H in an anisotropic trap: a two-sided bound from Temple's inequality, and the terms that raise the lower bound

An electron moves at distance r from a charge 1 fixed at the origin, and at distance ρ from the z axis. A harmonic trap centred on the origin has frequency 0.8 along z and 0.25 across. E is the ground-state energy. In atomic units
  H = −∇²/2 + V, with V = −1/r + ρ²/32 + 8z²/25.
The task is to bound E from both sides, without a basis set. Proved bounds are rounded outwards at each step, starting from unrounded values. The window and the final percentages come from the printed energies, and a number after “at most” is rounded up.

The configurations are 0 ≤ ρ ≤ r, and V = −1/r + 8r²/25 − 231ρ²/800. The lowest state is unique and has no nodes, so it is a function of r and ρ. With Δ = ∇²,
  |∇r|² = 1, |∇ρ|² = 1, ∇r·∇ρ = ρ/r, Δr = 2/r, Δρ = 1/ρ.

Let E₁ be the next level among states of this form, or the start of their continuum if there is none. On these states (H − E)(H − E₁) ≥ 0, as no level lies between. For a trial state with mean ⟨H⟩ < E₁ and variance σ² = ⟨H²⟩ − ⟨H⟩², that gives
  ⟨H⟩ − σ²/(E₁ − ⟨H⟩) ≤ E ≤ ⟨H⟩ (Temple's inequality).
E₁ may be replaced by a proved lower bound that is still above ⟨H⟩, but not by a variational estimate, which is too high. So first bound E₁ from below.

Share the kinetic energy between K = −κ∇²/2 − 1/r and L = −η²∇²/2 + ρ²/32 + 8z²/25, with κ + η² = 1.
Take K first. This is hydrogen-like, with levels −1/(2κn²), and among all states with this symmetry there is one with n = 1 below those with n = 2. So its two lowest levels are at least K₀ = −1/(2κ) and K₁ = −1/(8κ).
Now take L. This is an oscillator with frequencies 0.25η across the axis and 0.8η along it. So its two lowest levels are at least L₀ = 0.65η and L₁ = 1.15η.
By Weyl's inequality, E₁ is at least K₁ + L₀ and at least K₀ + L₁. Scan η from 0 to 0.95 in steps of 0.05. Some of the results, including the best, are:
  η | K₁ + L₀ | K₀ + L₁
  0 | −0.125 | −0.500
  0.3 | 0.057 | −0.205
  0.6 | 0.194 | −0.092
  0.9 | −0.073 | −1.597
  0.7 | 0.209 | −0.176
The best is η = 0.7, which proves E₁ ≥ 0.209.

Another way is to use 1/r ≤ 1/ρ, where ρ is the distance from the axis, and leave out the trap across it. The motions along and across the axis then separate. Across it, there is a two-dimensional hydrogen-like atom, with levels −1/(2n²), and with this angular momentum the lowest two have n = 1/2 and 3/2, and are −2 and −2/9. Along it, there is an oscillator of frequency 0.8, whose two lowest levels of this symmetry are 0.4 and 2. Exciting one or the other gives at least 0.177 or 0.000, which proves E₁ ≥ 0.000.

The better of these is E₁ ≥ 0.209. Now take ψ = P exp(−S). For any function g,
  H(g exp(−S)) = (Wg + ∇S·∇g − Δg/2) exp(−S), with W = V + ΔS/2 − |∇S|²/2.
The variance is the mean square of Hψ/ψ − ⟨H⟩, the deviation of the local energy. Each round shows how much of it lies in a few regions, but chooses its term by scanning a fixed list of 20 terms for P and 3 for S, with S limited to three terms in all. A constant in a denominator is tried at two values, and the better is used. Terms are ranked by the lower bound that they give. The best term, one of the next four, the one with the lowest ⟨H⟩ and a few drawn at random are shortlisted and optimized more thoroughly, and the best of them is kept. A large variational calculation, which is no part of the proof, is done first to set the regions and the constants, to measure gains and to judge when to stop.
The tables below are only computed. Those of the shortlists use unrounded values, and leave out near-ties with the best. For each state that is kept, P is optimized again after S is rounded, and ⟨H⟩ and σ² are enclosed by quadrature with rigorous error bounds.

Start with S = 1.23r and P = 1. The local energy is
  W = 0.23/r − 0.75645 + 0.32r² − 0.28875ρ²,
so its mean and variance follow from those of its terms, which are shown rounded:
  term | mean | covariances with the terms so far
  1/r | 1.230 | 1.513
  r² | 1.983 | −1.220, 5.898
  ρ² | 1.322 | −0.813, 3.932, 3.495
Then ⟨H⟩ ≈ −0.2207 and σ² ≤ 0.178. Temple's correction is at most 0.178/0.429 ≤ 0.415, which proves −0.636 ≤ E ≤ −0.220.

Round 1. Of four regions, which may overlap, those with the most variance are:
  region | probability | share of σ² | mean deviation there
  r < 0.4 | 8% | 25% | 0.42
  r > 2 | 13% | 58% | 0.43
  ρ < 0.25 | 8% | 26% | 0.36
With S = αr, some shortlisted terms for P have these values of ∇S·∇g − Δg/2:
  g = r²: 2αr − 3
  g = 1/(2 + r): 1/(r(2 + r)²) − α/(2 + r)² − 1/(2 + r)³
With all the parameters optimized again for each shortlisted term:
  term | its coefficient | ⟨H⟩ | σ² | lower bound
  r² in P | −0.044 | −0.24349 | 0.0886 | −0.439
  r² in S | 0.17 | −0.25024 | 0.0340 | −0.3243
  1/(2 + r) in P | −1.1 | −0.24467 | 0.0696 | −0.398
  r² − ρ² in S | 0.22 | −0.26055 | 0.0152 | −0.2929
Keep r² − ρ² in S. Rounded, S = 1.02r + 0.22(r² − ρ²) and P = 1.
Then ⟨H⟩ ≈ −0.26014 and σ² ≤ 0.0154. Temple's correction is at most 0.0154/0.469 ≤ 0.0329, which proves −0.2931 ≤ E ≤ −0.2601.

Round 2. Of four regions, which may overlap, those with the most variance are:
  region | probability | share of σ² | mean deviation there
  r > 2 | 15% | 63% | 0.20
  ρ < 0.25 | 7% | 8% | −0.07
  ρ > 2 | 11% | 58% | 0.23
With S = αr + β(r² − ρ²), some shortlisted terms for P have these values of ∇S·∇g − Δg/2:
  g = r²: −3 + 2αr + 4βr² − 4βρ²
  g = r²ρ²: −2r² − 7ρ² + 4αrρ² + 4βr²ρ² − 4βρ⁴
  g = r³: −6r + 3αr² + 6βr³ − 6βrρ²
  g = ρ⁶/r⁵: −18ρ⁴/r⁵ + 20ρ⁶/r⁷ + αρ⁶/r⁶ − 10βρ⁶/r⁵ + 10βρ⁸/r⁷
With all the parameters optimized again for each shortlisted term:
  term | its coefficient | ⟨H⟩ | σ² | lower bound
  r² in P | −0.039 | −0.27163 | 0.00373 | −0.2794
  r²ρ² in P | −0.00073 | −0.26397 | 0.0121 | −0.2895
  ρ² in S | 0.073 | −0.27276 | 0.00208 | −0.2771
  r³ in P | −0.0064 | −0.26839 | 0.00747 | −0.2840
  ρ⁶/r⁵ in P | −0.0099 | −0.26124 | 0.0144 | −0.2918
Keep ρ² in S. Rounded, S = 0.98r + 0.234(r² − ρ²) + 0.07ρ² and P = 1.
Then ⟨H⟩ ≈ −0.272769 and σ² ≤ 0.00209. Temple's correction is at most 0.00209/0.481 ≤ 0.00435, which proves −0.27712 ≤ E ≤ −0.27276.

Round 3. Of four regions, which may overlap, those with the most variance are:
  region | probability | share of σ² | mean deviation there
  r > 2 | 9% | 39% | 0.019
  ρ < 0.25 | 8% | 13% | −0.023
  ρ > 2 | 6% | 16% | −0.005
With S = αr + β(r² − ρ²) + γρ², some shortlisted terms for P have these values of ∇S·∇g − Δg/2:
  g = ρ⁶/r⁴: −18ρ⁴/r⁴ + 18ρ⁶/r⁶ + 2αρ⁶/r⁵ − 8βρ⁶/r⁴ + 8βρ⁸/r⁶ + 12γρ⁶/r⁴ − 8γρ⁸/r⁶
  g = ρ⁴/r³: −8ρ²/r³ + 9ρ⁴/r⁵ + αρ⁴/r⁴ − 6βρ⁴/r³ + 6βρ⁶/r⁵ + 8γρ⁴/r³ − 6γρ⁶/r⁵
  g = r² − ρ²: −1 + 2αr − 2αρ²/r + 4βr² − 4βρ²
  g = r²: −3 + 2αr + 4βr² − 4βρ² + 4γρ²
  g = r³: −6r + 3αr² + 6βr³ − 6βrρ² + 6γrρ²
With all the parameters optimized again for each shortlisted term:
  term | its coefficient | ⟨H⟩ | σ² | lower bound
  ρ⁶/r⁴ in P | no gain (meaning under about 1% of what is left to gain)
  ρ⁴/r³ in P | −0.0084 | −0.272838 | 0.00183 | −0.27663
  r² − ρ² in P | 0.17 | −0.273050 | 8.98×10⁻⁴ | −0.27491
  r² in P | 0.10 | −0.272651 | 0.00147 | −0.27569
  r³ in P | −0.0071 | −0.272659 | 0.00160 | −0.27597
Keep r² − ρ² in P. Rounded, S = 0.986r + 0.37(r² − ρ²) + 0.07ρ² and P = 1 + 0.17(r² − ρ²).
Then ⟨H⟩ ≈ −0.273018 and σ² ≤ 9.32×10⁻⁴. Temple's correction is at most 9.32×10⁻⁴/0.482 ≤ 0.00194, which proves −0.27496 ≤ E ≤ −0.27301.

Round 4. Of four regions, which may overlap, those with the most variance are:
  region | probability | share of σ² | mean deviation there
  r < 0.4 | 7% | 10% | 0.017
  r > 2 | 9% | 49% | 0.005
  ρ > 2 | 6% | 37% | −0.011
With S = αr + β(r² − ρ²) + γρ², some shortlisted terms for P have these values of ∇S·∇g − Δg/2:
  g = 1/(0.5 + r): 1/(r(0.5 + r)²) − α/(0.5 + r)² − 2βr/(0.5 + r)² + 2βρ²/(r(0.5 + r)²) − 2γρ²/(r(0.5 + r)²) − 1/(0.5 + r)³
  g = ρ⁴/r²: −8ρ²/r² + 7ρ⁴/r⁴ + 2αρ⁴/r³ − 4βρ⁴/r² + 4βρ⁶/r⁴ + 8γρ⁴/r² − 4γρ⁶/r⁴
With all the parameters optimized again for each shortlisted term:
  term | its coefficient | ⟨H⟩ | σ² | lower bound
  ρ²/(r(0.5 + r)) in P | −0.0062 | −0.273078 | 7.89×10⁻⁴ | −0.27471
  1/(0.5 + r) in P | 0.014 | −0.273081 | 7.09×10⁻⁴ | −0.27455
  ρ⁴/r² in P | 0.027 | −0.273232 | 3.54×10⁻⁴ | −0.27397
  ρ⁴/(0.5 + r)² in P | 0.047 | −0.273213 | 2.80×10⁻⁴ | −0.27379
  r³ in P | no gain
Keep ρ⁴/(0.5 + r)² in P, although ρ⁴/r² in P gives a lower ⟨H⟩. Rounded, S = 0.983r + 0.38(r² − ρ²) + 0.09ρ² and P = 1 + 0.19(r² − ρ²) + 0.045ρ⁴/(0.5 + r)².
Then ⟨H⟩ ≈ −0.2731989 and σ² ≤ 2.94×10⁻⁴. Temple's correction is at most 2.94×10⁻⁴/0.482 ≤ 6.10×10⁻⁴, which proves −0.273809 ≤ E ≤ −0.273198.

Round 5. Of four regions, which may overlap, those with the most variance are:
  region | probability | share of σ² | mean deviation there
  r < 0.4 | 7% | 33% | 0.015
  r > 2 | 10% | 37% | 0.020
  ρ < 0.25 | 8% | 29% | 0.010
With S = αr + β(r² − ρ²) + γρ², some shortlisted terms for P have these values of ∇S·∇g − Δg/2:
  g = 1/(3 + r²): 3/(3 + r²)² − 2αr/(3 + r²)² − 4βr²/(3 + r²)² + 4βρ²/(3 + r²)² − 4γρ²/(3 + r²)² − 4r²/(3 + r²)³
  g = rρ²: −2r − 3ρ²/r + 3αρ² + 2βrρ² − 2βρ⁴/r + 4γrρ² + 2γρ⁴/r
With all the parameters optimized again for each shortlisted term:
  term | its coefficient | ⟨H⟩ | σ² | lower bound
  1/(3 + r²) in P | −0.25 | −0.2732782 | 5.61×10⁻⁵ | −0.273394
  ρ⁴/r² in P | 0.0077 | −0.2732278 | 2.62×10⁻⁴ | −0.273771
  ρ²/(3 + r²) in P | 0.082 | −0.2732716 | 1.10×10⁻⁴ | −0.273499
  rρ² in P | −0.0083 | −0.2732578 | 1.80×10⁻⁴ | −0.273631
Keep 1/(3 + r²) in P. Rounded, S = 0.995r + 0.366(r² − ρ²) + 0.096ρ² and P = 1 + 0.152(r² − ρ²) + 0.04ρ⁴/(0.5 + r)² − 0.25/(3 + r²).
Then ⟨H⟩ ≈ −0.2732787 and σ² ≤ 5.62×10⁻⁵. Temple's correction is at most 5.62×10⁻⁵/0.482 ≤ 1.17×10⁻⁴, which proves −0.273396 ≤ E ≤ −0.273278.

Round 6. Of four regions, which may overlap, those with the most variance are:
  region | probability | share of σ² | mean deviation there
  r < 0.4 | 7% | 15% | 0.005
  r > 2 | 9% | 25% | −0.003
  ρ < 0.25 | 8% | 18% | 0.004
With S = αr + β(r² − ρ²) + γρ², some shortlisted terms for P have these values of ∇S·∇g − Δg/2:
  g = ρ⁶/r⁵: −18ρ⁴/r⁵ + 20ρ⁶/r⁷ + αρ⁶/r⁶ − 10βρ⁶/r⁵ + 10βρ⁸/r⁷ + 12γρ⁶/r⁵ − 10γρ⁸/r⁷
  g = ρ⁴: −8ρ² + 4αρ⁴/r + 8γρ⁴
  g = r: −1/r + α + 2βr − 2βρ²/r + 2γρ²/r
With all the parameters optimized again for each shortlisted term:
  term | its coefficient | ⟨H⟩ | σ² | lower bound
  ρ⁴/r² in P | −0.013 | −0.2732827 | 2.79×10⁻⁵ | −0.273341
  r² in P | no gain
  ρ⁶/r⁵ in P | −0.0014 | −0.2732801 | 4.34×10⁻⁵ | −0.273370
  rρ² in P | 0.018 | −0.2732813 | 2.38×10⁻⁵ | −0.273331
  ρ⁴/(2 + r)² in P | 0.064 | −0.2732800 | 3.28×10⁻⁵ | −0.273348
  ρ⁴ in P | 0.00046 | −0.2732783 | 5.12×10⁻⁵ | −0.273384
  r in P | 0.11 | −0.2732789 | 3.36×10⁻⁵ | −0.273349
Keep rρ² in P, although ρ⁴/r² in P gives a lower ⟨H⟩. Rounded, S = 0.996r + 0.343(r² − ρ²) + 0.128ρ² and P = 1 + 0.098(r² − ρ²) + 0.016ρ⁴/(0.5 + r)² − 0.47/(3 + r²) + 0.018rρ².
Then ⟨H⟩ ≈ −0.27328135 and σ² ≤ 2.40×10⁻⁵. Temple's correction is at most 2.40×10⁻⁵/0.482 ≤ 4.98×10⁻⁵, which proves −0.2733312 ≤ E ≤ −0.2732813.

Round 7. Of four regions, which may overlap, those with the most variance are:
  region | probability | share of σ² | mean deviation there
  r > 2 | 9% | 31% | 0.0016
  ρ < 0.25 | 8% | 23% | 0.0021
  ρ > 2 | 6% | 26% | 0.0042
With S = αr + β(r² − ρ²) + γρ², some shortlisted terms for P have these values of ∇S·∇g − Δg/2:
  g = r²ρ²: −2r² − 7ρ² + 4αrρ² + 4βr²ρ² − 4βρ⁴ + 4γr²ρ² + 4γρ⁴
  g = ρ²: −2 + 2αρ²/r + 4γρ²
With all the parameters optimized again for each shortlisted term:
  term | its coefficient | ⟨H⟩ | σ² | lower bound
  ρ⁶/r⁵ in P | −0.00059 | −0.2732819 | 2.16×10⁻⁵ | −0.273327
  r²ρ² in P | −0.00090 | −0.2732823 | 1.85×10⁻⁵ | −0.273321
  ρ²/(r(0.5 + r)) in P | −0.00061 | −0.2732813 | 2.27×10⁻⁵ | −0.273328
  ρ⁶/r⁴ in P | −0.0032 | −0.2732832 | 1.88×10⁻⁵ | −0.273322
  ρ² in P | 0.0087 | −0.2732821 | 1.93×10⁻⁵ | −0.273322
  ρ⁴/r³ in P | −0.00089 | −0.2732817 | 2.15×10⁻⁵ | −0.273326
Keep r²ρ² in P, although ρ⁶/r⁴ in P gives a lower ⟨H⟩. Rounded, S = 0.996r + 0.345(r² − ρ²) + 0.124ρ² and P = 1 + 0.103(r² − ρ²) + 0.015ρ⁴/(0.5 + r)² − 0.44/(3 + r²) + 0.019rρ² − 0.0009r²ρ².
Then ⟨H⟩ ≈ −0.27328232 and σ² ≤ 1.87×10⁻⁵. Temple's correction is at most 1.87×10⁻⁵/0.482 ≤ 3.88×10⁻⁵, which proves −0.2733212 ≤ E ≤ −0.2732823.
Only seven rounds were planned, so stop here.

The window is 3.9×10⁻⁵ wide. The large variational calculation gives E ≈ −0.2732858 and E₁ ≤ 0.648 (computed). So 91% of the window lies below E, and a better bound on E₁ could cut Temple's correction by at most 48%.